A strict-correlation bound on the ground state of five electrons hopping on 12 sites of a honeycomb lattice

A finite lattice model has five spin-polarized electrons, at most one per site. Along two unit vectors at 60°, the sites are A (5,0), B (2,1), C (3,1), D (5,1), E (0,2), F (1,2), G (3,2), H (4,2), J (1,3), K (2,3), L (4,3), M (5,3):

          A
     B C   D
  E F   G H
     J K   L M

The Coulomb pair energy 60/r is rounded to w = 60, 35, 30, 23, 20, 17, 17, 15, 14, 13, 11 at squared distances r² = 1, 3, 4, 7, 9, 12, 13, 16, 19, 21, 31. An attraction −w to M (−90 on the site itself) gives the rounded site energies v = A −20, B −14, C −17, D −30, E −11, F −13, G −23, H −35, J −15, K −20, L −60, M −90. With n_i counting the particles on site i, the Hamiltonian is Ĥ = T + Σ v_i n_i + W, where W is the total repulsion and T hops with amplitude −t = −15 along the bonds AD, BC, BF, CG, DH, EF, FJ, GH, GK, HL, JK, LM. E₀ is its lowest eigenvalue.

Bounds are rounded outwards (lower ones down, upper ones up). Gaps come from the printed numbers.

The pair energies are
   B  C  D  E  F  G  H  J  K  L  M
A 23 35 60 14 17 30 35 17 20 23 20
B    60 20 35 60 35 23 35 30 17 14
C       30 23 35 60 35 30 35 23 17
D          13 17 35 60 17 23 35 30
E             60 20 15 35 23 13 11
F                30 20 60 35 17 13
G                   60 35 60 35 23
H                      23 35 60 35
J                         60 20 15
K                            30 20
L                               60

Upper bounds. Without hopping, the best configuration (list of occupied sites) is AEJLM, with repulsion 14 + 17 + 23 + 20 + 35 + 13 + 11 + 20 + 15 + 60 = 228 and site energy −196, so E₀ ≤ 32. A trial vector from diagonalizing 792 states gives E₀ ≤ −20.32, with ⟨n⟩ = A 0.70, B 0.10, C 0.09, D 0.30, E 0.73, F 0.27, G 0.18, H 0.27, J 0.30, K 0.38, L 0.69, M 0.99. Gaps are relative to the 52.32 that hopping gains.

Lower bounds. For any potential u, Ĥ = (T + Σ (v_i + u_i) n_i) + (W − Σ u_i n_i). The first part describes free fermions, and is at least the sum of its lowest filled levels, which are rounded down here. The second is classical, and is at least its minimum over the 792 configurations.
1. Take u = 0. The filled levels sum to −96.87 − 65.27 − 49.86 − 44.86 − 36.86 = −293.72. The classical minimum is 210, at ABEKM. So E₀ ≥ −83.72 (gap 121%).
2. Take u = −v, which leaves bare hopping. The filled levels sum to −34.01 − 27.66 − 17.88 − 15.00 − 15.00 = −109.55. The classical minimum is 228 − 196 = 32, at AEJLM. So E₀ ≥ −77.55 (gap 109%).
3. Take the mean field of the trial occupations, Σ_{j≠i} w_ij ⟨n_j⟩, rounded and shifted: u = (19, 47, 59, 69, 0, 55, 78, 89, 47, 50, 62, 23). The filled levels sum to −70.20 − 15.76 − 6.67 + 0.46 + 8.19 = −83.98. The classical minimum is 284 − 303 = −19, at BDGJL. So E₀ ≥ −102.98 (gap 158%).
4. Maximize over u, which is Kohn–Sham theory with the strictly correlated functional, and round: u = (9, 16, 22, 30, 0, 21, 37, 46, 16, 24, 52, 32). The filled levels sum to −62.42 − 28.95 − 25.54 − 17.66 − 12.24 = −146.81. The classical minimum is 220 − 103 = 117, at AEHJM (tied with AEHKM, AEKLM, AFGLM, AFKLM, BDEKL, BDEKM, BDJLM and CDEKM). So E₀ ≥ −29.81 (gap 18%).

Before u is rounded, mixtures of the free ground states and of the classical minima share one density, A 0.64, B 0.18, C 0.18, D 0.36, E 0.61, F 0.32, G 0.24, H 0.31, J 0.38, K 0.38, L 0.43, M 0.96 (uncertified; rounding makes them total 4.99). The determinant of the filled levels is itself a trial state, with energy at most −12.7. The gap of 9.49 has two sources: the trial vector lies 2.86 above step 4's sum of levels and 6.63 above its classical minimum. Eight of the vector's likeliest configurations are
configuration | repulsion W | Σu | W − Σu above its minimum | probability
AEKLM | 234 | 117 | 0 | 0.113
AEJLM | 228 | 109 | 2 | 0.090
AEHKM | 228 | 111 | 0 | 0.053
AEHJM | 220 | 103 | 0 | 0.052
AFKLM | 255 | 138 | 0 | 0.050
DEKLM | 258 | 138 | 3 | 0.049
AEGLM | 249 | 130 | 2 | 0.049
DEJLM | 249 | 130 | 2 | 0.043

Changing the hopping, with u optimized anew and each gap relative to that hopping's gain:
t | E₀ ≥, with u = 0 | E₀ ≥, best u | E₀ ≤ | gap
1 | −28.6 | 31.1077 | 31.1504 | 5.0%
3 | −32.1 | 26.85 | 27.42 | 12%
10 | −57.9 | −2.46 | 3.19 | 20%
15 | −83.8 | −29.81 | −20.32 | 18%
30 | −168.4 | −122.47 | −106.30 | 12%
100 | −669.8 | −615.95 | −596.14 | 3.2%